Bose–Hubbard model on the rectangular lattice at fixed chemical potential: moment bootstrap

Each site of the infinite rectangular lattice holds any number of bosons, n = b†b. A site has 2 horizontal bonds and 2 vertical bonds.
H = −Σ_horizontal (b_i†b_j + h.c.) − ½ Σ_vertical (b_i†b_j + h.c.) + 2 Σ n_i(n_i − 1) − Σ n_i.
Bound e, the lowest energy per site over all particle numbers.

Bounds and proved ranges are rounded outwards (lower ends down, upper ends up). Gaps come from the rounded bounds.

For a first lower bound, dropping (b_i − b_j)†(b_i − b_j) ≥ 0 from every bond leaves 2n(n − 1) − 4n on each site. For n = 0, 1, 2, … this convex function starts 0, −4, −4, 0, so e ≥ −4.

Trial states give the upper bounds −2.737 from a mean-field product with ⟨n⟩ = 1.27 and |⟨b⟩| = 1.06; −2.780 from a product of clusters of 4 sites.

The bootstrap works with the moments of a large periodic lattice's ground state, which stays a ground state when averaged over the space group, complex conjugation and the global phase. Let 1 be a neighbour of site 0 across a horizontal bond and 2 be a neighbour across a vertical bond, and average over the choices. Then
e = −⟨n⟩ + 2⟨b†²b²⟩ − 2⟨b₀†b₁⟩ − ⟨b₀†b₂⟩.
Minimizing this under constraints that the ground state obeys gives a lower bound. For any operators O, the matrix ⟨O†O′⟩ is positive (positivity), and ⟨[H, O]⟩ = 0 (stationarity). As no O can lower the energy, the matrix G(O, O′) = ½⟨O†[H, O′] + O′†[H, O]⟩ is positive too (stability). For example,
G(b, b) = ⟨n⟩ − 4⟨b†²b²⟩ + 2⟨b₀†b₁⟩ + ⟨b₀†b₂⟩
G(b†, b†) = −1 + 7⟨n⟩ + 4⟨b†²b²⟩ − 2⟨b₀†b₁⟩ − ⟨b₀†b₂⟩
G(n, n) = 2⟨b₀†b₁⟩ + ⟨b₀†b₂⟩
G(b², b²) = −2⟨b†²b²⟩ − 8⟨b†³b³⟩ + 4⟨b₀†²b₀b₁⟩ + 2⟨b₀†²b₀b₂⟩
G(b†b², b†b²) = −3⟨b†²b²⟩ − 11⟨b†³b³⟩ − 4⟨b†⁴b⁴⟩ + 4⟨b₀†²b₀b₁⟩ + 2⟨b₀†²b₀b₂⟩ + 2⟨b₀†³b₀²b₁⟩ + ⟨b₀†³b₀²b₂⟩
G(b†², b†²) = 4 + 56⟨n⟩ + 50⟨b†²b²⟩ + 8⟨b†³b³⟩ − 8⟨b₀†b₁⟩ − 4⟨b₀†b₂⟩ − 4⟨b₀†²b₀b₁⟩ − 2⟨b₀†²b₀b₂⟩
G(b, b†b²) = −3⟨b†²b²⟩ − 4⟨b†³b³⟩ + 2⟨b₀†²b₀b₁⟩ + ⟨b₀†²b₀b₂⟩

The first rung is positivity for the operators 1, b₀², b₀³, and b, b† and n on site 0 and its 4 neighbours. Later rungs add stationarity and stability, which grow with the moments in use, and these groups of operators with their adjoints (not counting any that the first rung has):
hops (8 operators): b_i†b_j, n_j on bonds at site 0
far (40 operators): b within three steps
two-step (28 operators): b_i†b_k for two-step paths that contain site 0
cubics (42 operators): b_i, n_i b_i, n_i b_j, b_i†b_j² on the hops' bonds
pairs (17 operators): b_i², b_i b_j there
quartics (25 operators): b_i†²b_i², b_i†²b_i b_j, n_i n_j there
integers: ⟨O†(n₀ − m)(n₀ − m − 1)O′⟩ is positive, for m = 0…3 and O of degree 2 or less
Each dual certificate is checked in interval arithmetic. Its residual is controlled by a priori bounds ⟨b†ᵏbᵏ⟩ ≤ 2.0, 2.0, 2.2, 2.8, … for k = 1, 2, …, which follow from G(bᵏ, bᵏ) ≥ 0.

Each row keeps the earlier constraints. Where there was a choice, the first column shows the gap that each candidate would leave, and the best was taken. Gaps to −2.780 are relative to the size of the best trial state's hopping energy, which is 3.37.
gap if added | added | moments | largest matrix | e ≥ | gap | seconds (other candidates excluded)
– | first rung | 13 | 6 | −4.501 | 51% | 0.03
– | stationarity and stability | 22 | 6 | −4.501 | 51% | 0.03
hops 12%, far 51%, two-step 26%, cubics 15%, pairs 51%, quartics 40%, integers 36% | hops | 98 | 14 | −3.170 | 12% | 0.07
far 12%, two-step 8.5%, cubics 7.6%, pairs 9.1%, quartics 7.0%, integers 12% | quartics | 229 | 39 | −3.016 | 7.0% | 0.2
far 7.0%, two-step 4.7%, cubics 6.4%, pairs 7.0%, integers 6.7% | two-step | 480 | 67 | −2.939 | 4.7% | 0.5
far 4.4%, cubics 4.3%, pairs 4.6%, integers 4.7% | cubics | 720 | 67 | −2.924 | 4.3% | 1
far 3.2%, pairs 4.3%, integers 4.2% | far | 1118 | 67 | −2.889 | 3.2% | 6
pairs 3.2%, integers 3.2% | pairs | 1118 | 67 | −2.889 | 3.2% | 5
– | integers | 1138 | 67 | −2.889 | 3.2% | 5
The last rung has 130 stationarity equations. Its gap is 6.4% without stability, 5.7%* without quartics, 4.3% without cubics, 4.2% without far, 4.2% without two-step, 4.1% without hops, 3.3% without stationarity and still 3.2% without integers or without pairs. An asterisk means that the solver stalled short of the optimum, and the entry is the best that was certified with those constraints or some of them.

Some optimal moments of the first and last rungs follow. They are uncertified, and quantities at an optimum use their unrounded values. Extremizing a moment on the last rung, with the energy held below the best trial state's, proves a range for it. A dash marks a first-rung moment that isn't in e, or a range that wasn't calculated.
moment | first rung | last rung | proved range
⟨n⟩ | 1.50 | 1.29 | 1.19 to 1.38
⟨b†²b²⟩ | 0.75 | 0.92 | 0.72 to 1.07
⟨b₀†b₁⟩ | 1.50 | 1.15 | 1.02 to 1.23
⟨b₀†b₂⟩ | 1.500 | 1.122 | –
⟨n₀n₁⟩ | – | 1.555 | –
⟨b†³b³⟩ | – | 0.329 | –
At the last optimum, G(b, b†b²)² ≤ G(b, b) G(b†b², b†b²) reads 0.760² ≤ 1.06 × 1.61. The density is strictly between 1 and 2, which excludes a Mott insulator of integer filling. In all, −2.889 ≤ e ≤ −2.780. Fitted to the last rung's moments, the operator A ≈ b₀ + 0.6n₀b₀ − 0.51 Σ_horizontal b_j − 0.23 Σ_vertical b_j + 0.046n₀ Σ_horizontal b_j + 0.019n₀ Σ_vertical b_j − 0.098 Σ_horizontal n_j b_j − 0.038 Σ_vertical n_j b_j has ⟨A†A⟩ = 0.0022 before rounding, against 1.3 for its first term alone, so its square is a nearly tight constraint.

With stationarity, stability, hops, quartics and two-step added, at other chemical potentials:
coefficient of Σ n | e ≥ | trial state's e | ⟨n⟩
1 | −0.89 | −0.77 | 0.49 to 0.89
0 | −1.78 | −1.63 | 0.74 to 1.16
−2 | −4.37 | −4.19 | 1.28 to 1.70
−3 | −6.06 | −5.86 | 1.54 to 1.96